How low can the lattice energy of rigid-ion K₂TiF₆ be, over all crystal structures?

Ions are modelled as classical hard spheres with central point charges: K⁺ of radius 1.4 Å, Ti⁴⁺ of radius 0.6 Å and F⁻ of radius 1.35 Å. Two ions that don't overlap have the energy Z_i Z_j/r, with r in Å, so the unit is e²/(4πε₀ Å), about 14.4 eV. The radii only define a model, which needn't reproduce a real compound. Bound E₀, the infimum of the Ewald energy per formula unit over all periodic arrangements with the composition K₂TiF₆, at any density and with any cell.

Bounds are rounded outwards (lower ones down, upper ones up), and the separate crystals' energies up. Gaps come from the printed bounds, as does the final percentage saved, which is rounded up.

Onsager spreads each charge over its ion's surface. By Newton's theorem no pair energy changes, and the total with the self-energies Z²/(2R) is a nonnegative field energy. So E₀ ≥ −(2/1.4 + 16/0.6 + 6/1.35)/2 ≈ −(1.4286 + 26.6667 + 4.4444)/2 ≥ −16.27. Shells of like sign may overlap, since that only lowers their repulsion. So the cations' shells can grow by δ if the anions' shrink by δ. The best δ solves 2/(1.4 + δ)² + 16/(0.6 + δ)² = 6/(1.35 − δ)², and δ = 0.62 gives E₀ ≥ −(2/2.02 + 16/1.22 + 6/0.73)/2 ≈ −(0.9901 + 13.1148 + 8.2192)/2 ≥ −11.17.

The contact distances are K–K 2.8, K–Ti 2, K–F 2.75, Ti–Ti 1.2, Ti–F 1.95, F–F 2.7, and the radius ratios are 1.04 and 0.44. Each structure type (or its antitype) below has its free parameters tuned within a range and is shrunk until ions touch. Only the nearest shells are listed.
type | F around K | F around Ti | touching, to 0.5% | volume (Å³) | E, at most
K₂PtCl₆ | 12 at 3.21, 12 at 5.28 | 6 at 1.95, 24 at 5.19 | Ti–F | 184 | −8.225
The first is Fm-3m with a = 9.028, K at (1/4, 1/4, 1/4), Ti at (0, 0, 0), F at (0.216, 0, 0). Separate crystals, 2 KF (CsCl type, −0.6409 each) + TiF₄ (SnF₄ type, −7.1164), give −8.398, which is lower.
The K₂PtCl₆ type lies 2.945 above the better smearing bound. No shells overlap in it, so all of that is field energy.

More generally, replace each pair energy by a smooth h_ij(r) that is no larger beyond contact. If the matrix of Fourier transforms ĥ_ij(k) is positive semidefinite, the sum of h over all pairs and self-pairs is a sum of squares over k, so E₀ ≥ −[2h_KK(0) + h_TiTi(0) + 6h_FF(0)]/2. A semidefinite program takes h_ij as a Gaussian-smoothed pair energy plus a polynomial in r² times a Gaussian, and interval arithmetic verifies it. Its dual is the relaxed optimum, a set of neighbour shells (uncertified, and counted only above 0.02 neighbours) that no crystal need have. Gaps are relative to the best lattice energy found.
method | F touching K | F touching Ti | h_KK(0), h_TiTi(0), h_FF(0) | lower bound | gap | seconds (per Gaussian width)
ionic radii | – | – | 0.7143, 26.6667, 0.7407 | −16.27 | 94% | –
shifted radii | – | – | 0.495, 13.115, 1.370 | −11.17 | 33% | –
degree 3 | 0 | 10.8 | 0.477, 9.584, 1.404 | −9.49 | 13% | 0.3
degree 7 | 2.29 | 9.61 | 0.4089, 9.5847, 1.3416 | −9.227 | 9.9% | 0.6
degree 15 | 2.25 | 9.51 | 0.4049, 9.5906, 1.3348 | −9.205 | 9.6% | 1.5
degree 23 | 2.25 | 9.51 | 0.4049, 9.5909, 1.3346 | −9.205 | 9.6% | 2.5
So −9.205 ≤ E₀ ≤ −8.398.

nearest shells | relaxed optimum | K₂PtCl₆ type
K around K | 4.32 at 6.37 | 6 at 4.51, 12 at 6.38
Ti around K | 1.94 at 4.51, 1.44 at 6.85 | 4 at 3.91, 12 at 7.49
F around K | 2.25 at 2.75, 5.99 at 4.65 | 12 at 3.21, 12 at 5.28
Ti around Ti | 8.95 at 3.72, 5.39 at 4.60 | 12 at 6.38, 6 at 9.03
F around Ti | 9.51 at 1.95, 33.8 at 3.85 | 6 at 1.95, 24 at 5.19
F around F | 12 at 2.70, 13.2 at 4.08 | 4 at 2.76, 4 at 3.63
Without the hard cores between like charges, the bound falls to −10.05, and the optimum has F–F pairs at 1.95.

So forming K₂TiF₆ from the separate crystals above can save at most 9.7% of their lattice energy.